Four spinless fermions in a box with a barrier, in one dimension

Four spinless fermions (ħ = m = 1) move in the continuum between hard walls at x = ±5, in the potential v(x) = 4χ[0.75, 1.25], where χ is 1 on its interval and 0 elsewhere. They have the Gaussian repulsion w(r) = exp(−4r²). E is the lowest level, and E′ the second level.

Bounds, including those on one-particle levels and Onsager's cost, are rounded outwards (lower ones down, upper ones up). Gaps come from the printed numbers.

The lowest one-particle levels are:
orbital | free wavenumber | energy to first order in v | certified at least
1 | (1/10)π | 0.0493 + 0.3611 | 0.1301
2 | (1/5)π | 0.1974 + 0.1392 | 0.2870
3 | (3/10)π | 0.4441 + 0.1405 | 0.5253
4 | (2/5)π | 0.7896 + 0.3514 | 1.0831
5 | (1/2)π | 1.2337 + 0.0199 | 1.2506
6 | (3/5)π | 1.7765 + 0.3389 | 2.0634
Dropping w gives E ≥ 0.1301 + 0.2870 + 0.5253 + 1.0831 = 2.0255.

Onsager: w is positive definite, so the four particles with countercharges 0.4, 0.4, 0.3 and 0.4 at −3.5, −1.25, 1.5 and 3.5 have energy ≥ 0, self-terms included. In place of their repulsion, v gains 0.4w(|x + 3.5|) + 0.4w(|x + 1.25|) + 0.3w(|x − 1.5|) + 0.4w(|x − 3.5|), at a cost of ½(4 + 0.4² + 0.4² + 0.3² + 0.4²)w(0) + 0.12w(2) + 0.16w(2.25) + 0.12w(2.75) + 0.16w(4.75) + 0.12w(5) + 0.16w(7) ≤ 2.286. The new levels give E ≥ 0.278 + 0.446 + 0.665 + 1.239 − 2.286 = 0.342, worse than dropping w.

A preliminary trial state gives E ≤ 2.08. Bazley's inequality w ≥ P[P(w + c)⁻¹P]⁻¹P − c holds for any projection P and shift c > 0. If P keeps the orbital products with energy under the cutoff 2.08 + 6c, all others stay at or above 2.08, and a finite matrix gives the bound. Projected singly, the pairs in the orbitals (1,2,3,4), even or odd under exchange, would trade means for harmonic means:
pair | number | ⟨w⟩ | 1/⟨1/(w + 0.15)⟩ − 0.15
(1,2) odd | 1 | 0.00631 − 0.00605 ≈ 0.00026 | 0.00011
(1,3) odd | 1 | 0.140 − 0.129 ≈ 0.011 | 0.004
(1,4) odd | 1 | 0.0612 − 0.0527 ≈ 0.0085 | 0.0034
(2,3) odd | 1 | 0.0105 − 0.0097 ≈ 0.0008 | 0.0003
(2,4) odd | 1 | 0.116 − 0.098 ≈ 0.018 | 0.007
(3,4) odd | 1 | 0.0615 − 0.0497 ≈ 0.0118 | 0.0045
First order is about 2.0255 + 0.00026 + 0.011 + 0.0085 + 0.0008 + 0.018 + 0.0118 ≈ 2.076. The cutoff 2.98 keeps three states and gives 2.046. The best trial state's main configurations in the first eight orbitals have these uncertified weights.
orbitals | energy | in that matrix's lowest state | in the best trial state
(1,2,3,4) | 0.1301 + 0.2870 + 0.5253 + 1.0831 = 2.0255 | 0.9998 | 0.9983
(1,2,3,5) | 0.1301 + 0.2870 + 0.5253 + 1.2506 = 2.1930 | 0.0002 | 0.0010
all others | – | under 0.0005 | 0.0007

Rayleigh–Ritz gives upper bounds, and gaps are relative to w's effect, 0.0480.
c | cutoff | states | lower | upper | gap | time
0.15 | 2.98 | 3 | 2.046 | 2.076 | 63% | 50 ms
0.3 | 3.88 | 10 | 2.053 | 2.076 | 48% | 50 ms
0.5 | 5.08 | 27 | 2.059 | 2.075 | 33% | 70 ms
1 | 8.08 | 103 | 2.0661 | 2.0742 | 17% | 80 ms
2 | 14.08 | 455 | 2.0708 | 2.0737 | 6.0% | 0.27 s
3 | 20.08 | 1094 | 2.0722 | 2.0735 | 2.7% | 1.4 s
At the fixed cutoff 14.08, c = 0.1 gives 2.0570, c = 1 gives 2.0689, c = 2 gives 2.0708 and c = 2.2 gives only the omitted states' 14.08 − 6 × 2.2 = 0.88. Altogether 2.0722 ≤ E ≤ 2.0735.

The same method encloses the other states.
state | bound without w | main orbitals and weight | lower | upper | minus E
second level | 2.1930 | (1,2,3,5), over 99% | 2.2447 | 2.2459 | [0.1712, 0.1737]
third level | 2.7508 | (1,2,4,5), over 99% | 2.8060 | 2.8075 | [0.7325, 0.7353]

Other repulsions give:
w | E | E′ − E
0.1 exp(−4r²) | [2.03065, 2.03091] | [0.16772, 0.16813]
0.25 exp(−4r²) | [2.03785, 2.03828] | [0.16829, 0.16905]
0.5 exp(−4r²) | [2.04937, 2.05034] | [0.16896, 0.17085]
1.5 exp(−4r²) | [2.0905, 2.0959] | [0.1692, 0.1805]